Lowest energy at 5 flux quanta per cell in a rectangular lattice with plane group p2gg

A spinless charge in the infinite plane has H = (−i∇ − A)² + V, with

V = −C₁ − 0.6 C₂ + C₃
C₁ = cos x cos y
C₂ = cos 2x
C₃ = sin 2x sin y

The coordinates are the phases bᵢ·r of the cell's reciprocal basis, so ∇² = ∂x² + 1.5∂y², with energies in units of ħ²b₁²/2m. Reciprocal vectors G = (h, j) have integer entries, and |G|² = h² + 1.5j². Lengths are in units of 1/b₁. The field B = curl A is uniform, and B times the cell's area is 2π × 5. Bound the bottom E₀ of the spectrum.

Bounds are rounded outwards (lower ones down, upper ones up) unless marked ≈, and the factors exp(−X/2) and √(1 − exp(−X)) below are rounded up. Percentages come from the printed numbers.

The cell's area is 4π²/√1.5, so B ≈ 0.974621, and without V the Landau levels are (2n + 1)B. Term by term V ≥ −(1×1 + 0.6×1 + 1×1) = −2.6, and subdividing the cell proves V ≥ v = −1.61. Hence E₀ ≥ B + v ≥ −0.636. By the diamagnetic inequality, E₀ is also at least its value with no field, which plane waves put above −0.211. To mix the two, let K = (−i∇ − A)² ≥ B and write H = 0.6K + (0.4K + V). The bracket is at least the bottom of −0.4∇² + V, which plane waves put above −0.507. So E₀ ≥ 0.6B − 0.507 ≥ 0.077, better than either.

Let P project on the lowest Landau level. It turns a wave exp(iG·r) into exp(−X/2) times a unitary, with X = |G|²/2B. These are the waves of V and V²:

wave | G² | sum of coefficients' sizes ≤ | X | exp(−X/2) ≤
C₁ | 2.5 | 1 | 1.283 | 0.527
C₂ | 4 | 1 | 2.05 | 0.359
C₃ | 5.5 | 1 | 2.822 | 0.244
C₅ = sin x sin 2y | 7 | 1 | 3.59 | 0.167
C₆ = cos 2x cos 2y | 10 | 1 | 5.13 | 0.077
C₇ = cos 3x cos y | 10.5 | 1 | 5.39 | 0.068
C₈ = sin 3x sin 2y | 15 | 1 | 7.70 | 0.022
C₉ = cos 4x | 16 | 1 | 8.21 | 0.017
C₁₀ = sin 4x sin y | 17.5 | 1 | 8.98 | 0.012
C₁₁ = cos 4x cos 2y | 22 | 1 | 11.3 | 0.004

So ‖PVP‖ ≤ 1×0.527 + 0.6×0.359 + 1×0.244 = 0.9864. Each wave leaks out of the level with amplitude √(1 − exp(−X)), so the squared coupling to higher levels is at most (1×0.851 + 0.6×0.934 + 1×0.97)² ≤ 5.68. It's also at most ‖PV²P‖, and
V² = 0.68 + 0.6 C₁ + 0.25 C₂ − 0.5 C₅ + 0.25 C₆ + 0.6 C₇ − 0.5 C₈ − 0.07 C₉ − 0.6 C₁₀ + 0.25 C₁₁
makes that at most 0.68 + 0.6×0.527 + 0.25×0.359 + 0.5×0.167 + 0.25×0.077 + 0.6×0.068 + 0.5×0.022 + 0.07×0.017 + 0.6×0.012 + 0.25×0.004 ≤ 1.25. The two blocks of H are at least B − 0.9864 ≥ −0.0118 and 3B + v ≥ 1.3138. The 2×2 matrix with that diagonal and squared coupling 1.25 gives E₀ ≥ −0.649, which is no improvement. From above, the level's Gaussian state damps each wave by exp(−X). Centred at (0, 0)π, where C₁ ≈ 1.00, C₂ ≈ 1.00 and C₃ ≈ 0, it gives E₀ ≤ 0.621.

The unitaries for (1, 0) and (0, 1) commute up to exp(±2πi × 1/5), so they reduce to 5×5 clock and shift matrices, times phases exp(iθ₁) and exp(iθ₂). Now let P keep N levels. At each θ, Ritz's method gives an upper bound. Any E < (2N + 1)B + v is a lower one if no eigenvalue falls below it on subtracting [PV²P − (PVP)²]/[(2N + 1)B + v − E] (Schur). The best state's energy is stationary in θ, so a grid of half-spacing δ misses it by at most ½Σ|V(G)|(|h| + |j|)²δ² ≈ 7.70δ², an allowance that the lower bounds include.

N | (2N + 1)B + v | E₀ ≥ | E₀ ≤ | width/(B − E₀) | allowance for θ | time
1 | 1.31 | −0.005 | 0.531 | 87% | 0.0094 | 0.2 s
2 | 3.26 | 0.281 | 0.449 | 27% | 0.0010 | 1.3 s
4 | 7.16 | 0.354 | 0.373 | 3.1% | 0.00012 | 3.0 s
8 | 14.96 | 0.35988 | 0.36077 | 0.14% | 0.00012 | 4.6 s
20 | 38.35 | 0.36001 | 0.36013 | 0.020% | 0.00012 | 27 s

So 0.36001 ≤ E₀ ≤ 0.36013, and the lattice lowers the energy by between 0.61449 and 0.61462. The lowest level's upper bound alone finds 72% of the proved 0.61449. At other fields:

flux quanta | B | E₀ | B − E₀
0 | 0 | [−0.211, −0.210] | [0.210, 0.211]
3 | 0.5848 | [0.122, 0.125] | [0.459, 0.463]
5 | 0.974621 | [0.36001, 0.36013] | [0.61449, 0.61462]
10 | 1.9492 | [1.044, 1.047] | [0.902, 0.906]